The 1sσ level of SH¹⁶⁺ at R = 0.08 bohr

An electron in ℝ³ has H = −½Δ − 16/r_A − 1/r_B in atomic units, with A and B fixed 0.08 apart. In ξ = (r_A+r_B)/0.08 and η = (r_B−r_A)/0.08, 1sσ has axial angular momentum m = 0, no node in ξ and no node in η. We enclose the 1sσ eigenvalue E.

Bounds are rounded outwards (lower ones down, upper ones up). Gaps and percentages come from the printed numbers, unless stated otherwise.

At R = 0 the level is the 1s state of charge 17, at −289/2. At large R, 1sσ becomes A's n = 1 parabolic state with n₁ = 0, n₂ = 0, at −128.

With E = −(625/2)p², 2r_Ar_B(H−E) splits into
X = −∂(ξ²−1)∂ + p²(ξ²−1) − 1.36ξ on ξ > 1 and Y = −∂(1−η²)∂ + p²(1−η²) − 1.2η on |η| < 1.
Let α be X's lowest eigenvalue, and β Y's lowest. Both grow with p, and they cancel at the p of 1sσ. So any p and λ with α ≥ λ ≥ −β prove E ≥ −(625/2)p², and the reverse inequalities prove the reverse.

For a lower bound take p = 0.668 and λ = −0.05, and put ν = 1.36/2p = 170/167 and x = 1.336(ξ−1). Expand in Laguerre functions, f = e^(−x/2) Σ cₖLₖ(x). X is the diagonal 2.672(k+1/2) − ν(ν−1) − 1.36, plus D†D with D = x d/dx + x/2 − 3/167. D†D is a sum of squares that link neighbouring k. Dropping the squares that reach k ≥ 2 can only lower X + 0.05. It leaves a diagonal tail ≥ 5.35 and this form, exact in the proof and rounded here:
0.007713c₀² + 2.680c₁² + (0.01796c₀ + c₁)².
Gaussian elimination, here and below on the exact form, gives the pivots 0.00804 (c₀), 3.64 (c₁). Each negative one counts an eigenvalue under λ, and with no negative pivot, α ≥ −0.05.

On series Σ (2l+1)uₗPₗ(η) of Legendre polynomials, Y − 0.05 has the form Σ [(2l+1)(l²+l−1.25)uₗ² + 1.2(l+1)(uₗ−uₗ₊₁)² + 0.446224(l+1)(l+2)(uₗ−uₗ₊₂)²/(2l+3)]. Dropping the squares that reach l ≥ 4 leaves a tail ≥ 18.75 and this symmetric 4×4 band matrix:
l | diagonal | to l+1 | to l+2 | pivot
0 | 0.2475 | −1.2 | −0.2975 | 0.247
1 | 6.385 | −2.4 | −0.5355 | 0.567
2 | 30.05 | −3.6 | – | 3.64
3 | 79.39 | – | – | 64.5
With no negative pivot, β ≥ 0.05 and E ≥ −(625/2)(0.668)² ≥ −139.5.

For an upper bound keep every square, but set the coefficients with k ≥ 2 or l ≥ 4 to zero, which can only raise α and β. At p = 0.665, λ = −0.051 and ν = 136/133, X + 0.051 gives
−0.002065c₀² + 2.658c₁² + (0.02256c₀ + c₁)² + (−0.9774c₁)²,
which is about −0.0016 at (c₀, c₁) = (1, 0), so α < −0.051. Y − 0.051 gives Σ [(2l+1)(l²+l−1.251)uₗ² + 1.2(l+1)(uₗ−uₗ₊₁)² + 0.442225(l+1)(l+2)(uₗ−uₗ₊₂)²/(2l+3)], which is about −0.26 at (u₀, u₁, u₂, u₃) = (35, 7, 1, 0). So β < 0.051 and E < −138.1.

Keeping N Laguerre and L Legendre terms, and tuning p, gives these bounds on E. The spreads are the distances between the two bounds on α, and on β, at the true p.
N | L | α spread | β spread | lower | upper | gap/(−E) | time
0 | 0 | – | – | −420 | none | – | 5 ms
2 | 2 | 3×10⁻⁵ | 0.4 | −189 | −136 | 38% | 7 ms
2 | 4 | 3×10⁻⁵ | 0.0005 | −138.492 | −138.444 | 0.035% | 7 ms
2 | 6 | 3×10⁻⁵ | 3×10⁻⁸ | −138.4471 | −138.4444 | 0.0020% | 7 ms
3 | 6 | 3×10⁻⁶ | 3×10⁻⁸ | −138.44544 | −138.44513 | 0.00022% | 6 ms
4 | 6 | 5×10⁻⁷ | 3×10⁻⁸ | −138.445272 | −138.445219 | 3.8×10⁻⁵% | 6 ms
5 | 6 | 1×10⁻⁷ | 3×10⁻⁸ | −138.445247 | −138.445232 | 1.1×10⁻⁵% | 6 ms
The first row, with no squares, solves 2p + 0.68/p − 0.4624/p² = 2.56. With long cuts but one whole group of squares omitted, the bound is −253 without 1.2(1−η) (83% too low), −175 without p²(1−η²) (26% too low) and −138.480 without D†D (0.025% too low).

Uncertified, the eigenfunctions of X and Y for 1sσ have ⟨ξ⟩ = 1.759, ⟨ξ²⟩ = 3.667, ⟨η⟩ = 0.371 and ⟨η²⟩ = 0.393. So ⟨1/r_A⟩ = 25(1.759 + 0.371)/(3.667 − 0.393) = 16.3, ⟨1/r_B⟩ = 25(1.759 − 0.371)/(3.667 − 0.393) = 10.6. Their unrounded values give ⟨−½Δ⟩ = 132 and, by the virial theorem, dE/dR = 76.

Stretching SH¹⁶⁺ in 1sσ, cuts that reach a gap of 0.01% before rounding give:
R | p | N | L | E
0.04 | 0.34 | 1 | 4 | [−141.91, −141.89]
0.08 | 0.67 | 2 | 5 | [−138.45, −138.44]
0.12 | 0.99 | 2 | 5 | [−135.90, −135.88]
0.2 | 1.6 | 2 | 6 | [−133.00, −132.98]
0.3 | 2.4 | 2 | 7 | [−131.35, −131.33]
0.6 | 4.8 | 2 | 9 | [−129.68, −129.66]